The order of the levels of a one-electron model of Sm⁵⁺

In the continuum in three dimensions, H = −½∇² + V(r) in atomic units, with V(r) = −(6 + 56/(1 + 4.1(e^(1.4r) − 1)))/r. The parameters are round model values. A level's label starts with its number of radial nodes plus ℓ + 1. In what order do the bound levels come, as 57 spin-½ particles fill them, and how short a proof does each step have?

Bounds are rounded outwards (lower ones down, upper ones up), and each staircase's heights away from the curve that it bounds, sometimes with an extra margin. Gaps between levels come from the printed numbers.

At a fixed energy ε, w = √r times the radial function obeys w″ = Qw in the variable ln r, with Q = (ℓ + ½)² + 2r²(V − ε). By Sturm's theorem its zeros count the sector's levels below ε, and raising Q can only remove zeros. So a staircase above Q can prove that one level is below ε, and a staircase below Q that the next is above. The table lists consecutive levels from a validated integration, leaving out the deepest, with the running number of states. It then gives the gap to the next level, between the middles of their intervals and relative to the lower one's binding energy, a separating ε, and the fewest steps found for the two staircases, with at most 60 each and round radii.

level | E between | states | gap | ε | steps
3s | −61.35 and −61.34 | 12 | 9.0% | – | none found
3p | −55.81 and −55.80 | 18 | 19% | −50 | 38 + 16
3d | −45.09 and −45.08 | 28 | 65% | −30 | 7 + 11
4s | −15.86 and −15.85 | 30 | 14% | – | none found
4p | −13.67 and −13.66 | 36 | 29% | −10.9 | 28 + 31
4d | −9.670 and −9.669 | 46 | 51% | −6 | 10 + 7
4f | −4.7469 and −4.7468 | 60 | 1.5% | – | none found
5s | −4.6755 and −4.6754 | 62 | 16% | – | none found
5p | −3.920 and −3.919 | 68 | 32% | −3.3 | 36 + 17
5d | −2.663 and −2.662 | 78 | – | – | –
In this model the 57 particles leave three places free in 4f.

Two of these pairs of staircases are written out below. On a step of height ±k², let a be k times its length in ln r. Then y = w′/w becomes k(y + k tanh a)/(k + y tanh a) for +k², and k(y − k tan a)/(k + y tan a) for −k². A finite first step starts w at y = k, and the last step adds a zero if it's entered with y < −k. A wall is an infinitely high step, which starts w at zero or ends the count. Each row gives the radius where a step ends, its height (proved in interval arithmetic), a, the new y and the zeros so far. The proof itself uses unrounded a and y.

For 3d < −30, Q = 6.25 − 12r + 60r² − 1120r/(41e^(1.4r) − 31), and a staircase above Q must give at least one zero:
r | height | a | y | zeros
0.064 | 6.26 | – | 2.502 | 0
0.105 | 0.55 | 0.3672 | 1.264 | 0
0.145 | −1.47 | 0.3913 | 0.5339 | 0
0.3 | −2.65 | 1.184 | −1.916 | 0
0.41 | 0.43 | 0.2048 | −4.355 | 0
0.66 | 14.25 | 1.797 | 8.503 | 1
∞ | wall | – | – | 1

For 4s > −30, Q = 0.25 − 12r + 60r² − 1120r/(41e^(1.4r) − 31), and a staircase below Q must give at most three zeros:
r | height | a | y | zeros
0.0012 | 0.1 | – | 0.3162 | 0
0.0032 | −0.14 | 0.3670 | 0.1301 | 0
0.0059 | −0.46 | 0.4149 | −0.1555 | 0
0.0095 | −0.87 | 0.4443 | −0.6512 | 0
0.0165 | −1.62 | 0.7027 | −3.051 | 0
0.047 | −4.3 | 2.171 | −0.006110 | 1
0.071 | −5.87 | 0.9995 | −3.790 | 1
0.39 | −9.43 | 5.231 | 0.5028 | 3
0.49 | −6.29 | 0.5725 | −0.9861 | 3
0.63 | −2.11 | 0.3651 | −2.081 | 3
∞ | 6.13 | – | k ≈ 2.476 | 3

For 4d < −6, Q = 6.25 − 12r + 12r² − 1120r/(41e^(1.4r) − 31), and a staircase above Q must give at least two zeros:
r | height | a | y | zeros
0.059 | 6.26 | – | 2.502 | 0
0.095 | 0.71 | 0.4014 | 1.324 | 0
0.13 | −1.5 | 0.3842 | 0.5771 | 0
0.17 | −3.11 | 0.4731 | −0.2789 | 0
0.255 | −4.5 | 0.8601 | −3.238 | 0
0.69 | −6.38 | 2.514 | −0.7293 | 1
0.87 | −4.16 | 0.4728 | −2.169 | 1
1.1 | −0.11 | 0.07780 | −4.478 | 1
1.65 | 14.29 | 1.533 | 13.08 | 2
∞ | wall | – | – | 2

For 4f > −6, Q = 12.25 − 12r + 12r² − 1120r/(41e^(1.4r) − 31), and a staircase below Q must give no zeros:
r | height | a | y | zeros
0.155 | 1.97 | – | 1.404 | 0
0.22 | 0.25 | 0.1751 | 1.002 | 0
0.29 | −0.86 | 0.2562 | 0.5919 | 0
0.71 | −1.69 | 1.164 | −1.179 | 0
0.95 | −0.19 | 0.1269 | −1.886 | 0
1.4 | 3.1 | 0.6827 | −2.308 | 0
∞ | 12.94 | – | k ≈ 3.597 | 0